Seven quantum particles joined as a network of 12 bonds: bounds from springs

Seven distinguishable particles of mass 1 move in the one-dimensional continuum at zero total momentum. They are bonded along 12, 13, 14, 15, 23, 24, 27, 34, 35, 36, 37, 56, and H = Σpᵢ²/2mᵢ + Σ_bonds v(r), with ħ = 1. Bound the ground-state energy E for v = ln r and v = r^(3/2).

Bounds are rounded outwards (lower ones down, upper ones up), and the constants in their formulas in the safe direction. Percentages come from the printed numbers.

If the kinetic energy is at least Σap², with each p conjugate to its bond, then E is at least the sum of the lowest levels e(a) of ap² + v. The naive split divides each particle's 1/2m equally among its bonds. Any springs kr²/2 on the bonds give a split that wastes nothing: if their ground state has ⟨r²⟩ = (1/2)D on a bond, then a = kD²/2 and p = Σₗ⟨rₗ·r⟩pₗ/⟨r²⟩ (optimized Hall–Post). In the tables D, a and e are rounded down in turn, and sums count each bond of a row. For k = 1 the normal modes' z = ω² solve (z − 7)(z⁵ − 17z⁴ + 110z³ − 336z² + 481z − 257) = 0, and are 1.41, 2.14, 3.36, 4.70, 5.39, 7, so Σω = ΣD ≈ 11.62.
bonds | naive a | D | a
12 | 1/8 + 1/8 = 1/4 | 0.921609 | 0.424681
13 | 1/8 + 1/12 = 5/24 | 0.845038 | 0.357044
14 | 1/8 + 1/6 = 7/24 | 0.961505 | 0.462245
15 | 1/8 + 1/6 = 7/24 | 1.001012 | 0.501012
23 | 1/8 + 1/12 = 5/24 | 0.851062 | 0.362153
24 | 1/8 + 1/6 = 7/24 | 0.963993 | 0.464641
27 | 1/8 + 1/4 = 3/8 | 1.064831 | 0.566932
34 | 1/12 + 1/6 = 1/4 | 0.918417 | 0.421744
35 | 1/12 + 1/6 = 1/4 | 0.921953 | 0.424998
36 | 1/12 + 1/4 = 1/3 | 1.040864 | 0.541698
37 | 1/12 + 1/4 = 1/3 | 1.031304 | 0.531793
56 | 1/6 + 1/4 = 5/12 | 1.097262 | 0.601991

For v = ln r, scaling gives e(a) ≥ −0.529838 + (ln a)/2. The best springs obey k ∝ 1/D, solved by iteration (0.06 s) and rounded.
bond | naive e | e at k = 1 | tuned k | D | a | e
12 | −1.2230 | −0.9581 | 0.91 | 0.97220 | 0.43005 | −0.9518
13 | −1.3142 | −1.0448 | 1 | 0.88358 | 0.39035 | −1.0002
14 | −1.1460 | −0.9157 | 0.86 | 1.02384 | 0.45074 | −0.9283
15 | −1.1460 | −0.8755 | 0.81 | 1.09304 | 0.48386 | −0.8929
23 | −1.3142 | −1.0377 | 0.99 | 0.89581 | 0.39722 | −0.9915
24 | −1.1460 | −0.9131 | 0.86 | 1.02922 | 0.45549 | −0.9231
27 | −1.0203 | −0.8136 | 0.73 | 1.21184 | 0.53602 | −0.8417
34 | −1.2230 | −0.9616 | 0.91 | 0.97185 | 0.42974 | −0.9522
35 | −1.2230 | −0.9577 | 0.88 | 1.00746 | 0.44658 | −0.9330
36 | −1.0792 | −0.8364 | 0.74 | 1.19754 | 0.53061 | −0.8468
37 | −1.0792 | −0.8456 | 0.76 | 1.16668 | 0.51723 | −0.8595
56 | −0.9676 | −0.7836 | 0.69 | 1.28440 | 0.56914 | −0.8117
Summing over bonds gives E ≥ −13.8817 (naive), −10.9434 (k = 1) and −10.9327 (tuned k). Parabolas α + 5.11 kr²/2 that touch v lie above it, so envelope theory gives Σα + (1/2)Σω ≤ −14.7371 + 5.3105 × √5.11, and E ≤ −2.7325. A Gaussian with variances sD has ⟨H⟩ ≤ 1.3277/s + 6 ln s − 7.3046, so E ≤ −10.3544 at s = 0.221. Write it as exp(−ρ²/4s). Any function of this hyperradius ρ sees at most −0.88514∇² + 12 ln ρ − 17.000 in 6 dimensions, the operator that reproduces those terms, so E ≤ −10.5090.
Thus −10.9327 ≤ E ≤ −10.5090. Relative to ⟨T⟩ = 6, the three splits fall short by 56%, 7.2% and 7.1%, and the envelope misses by 130%. Tuning the springs closes 2% of the gap left at k = 1.

For v = r^(3/2), scaling gives e(a) ≥ 1.00118 a^(3/7). The best springs obey k ∝ 1/D^(1/4), solved by iteration (0.06 s) and rounded.
bond | naive e | e at k = 1 | tuned k | D | a | e
12 | 0.5526 | 0.693602 | 0.98 | 0.931802 | 0.425444 | 0.694136
13 | 0.5111 | 0.643904 | 1 | 0.852562 | 0.363430 | 0.648815
14 | 0.5904 | 0.719260 | 0.97 | 0.973939 | 0.460050 | 0.717794
15 | 0.5904 | 0.744518 | 0.96 | 1.018010 | 0.497445 | 0.742242
23 | 0.5111 | 0.647837 | 1 | 0.859672 | 0.369517 | 0.653450
24 | 0.5904 | 0.720855 | 0.97 | 0.976938 | 0.462887 | 0.719688
27 | 0.6575 | 0.785023 | 0.94 | 1.091957 | 0.560413 | 0.781141
34 | 0.5526 | 0.691542 | 0.98 | 0.928987 | 0.422878 | 0.692338
35 | 0.5526 | 0.693824 | 0.98 | 0.936950 | 0.430158 | 0.697421
36 | 0.6252 | 0.769853 | 0.95 | 1.067133 | 0.540917 | 0.769377
37 | 0.6252 | 0.763788 | 0.95 | 1.055588 | 0.529276 | 0.762237
56 | 0.6879 | 0.805472 | 0.93 | 1.130497 | 0.594280 | 0.801034
Summing over bonds gives E ≥ 7.0470 (naive), 8.679478 (k = 1) and 8.679673 (tuned k). Parabolas α + 2.02 kr²/2 that touch v lie above it, so envelope theory gives Σα + (1/2)Σω ≤ 1.3604 + 5.7091 × √2.02, and E ≤ 9.4746. A Gaussian with variances sD has ⟨H⟩ ≤ 1.42726/s + 10.1997 s^(3/4), so E ≤ 8.6923 at s = 0.383. Functions of its hyperradius see at most −0.951507∇² + 2.74239 ρ^(3/2) in 6 dimensions, so E ≤ 8.6881.
Thus 8.679673 ≤ E ≤ 8.6881. Relative to the best upper bound, the three splits fall short by 19%, 0.099% and 0.097%, and the envelope misses by 9.1%. Tuning the springs closes 2% of the gap left at k = 1.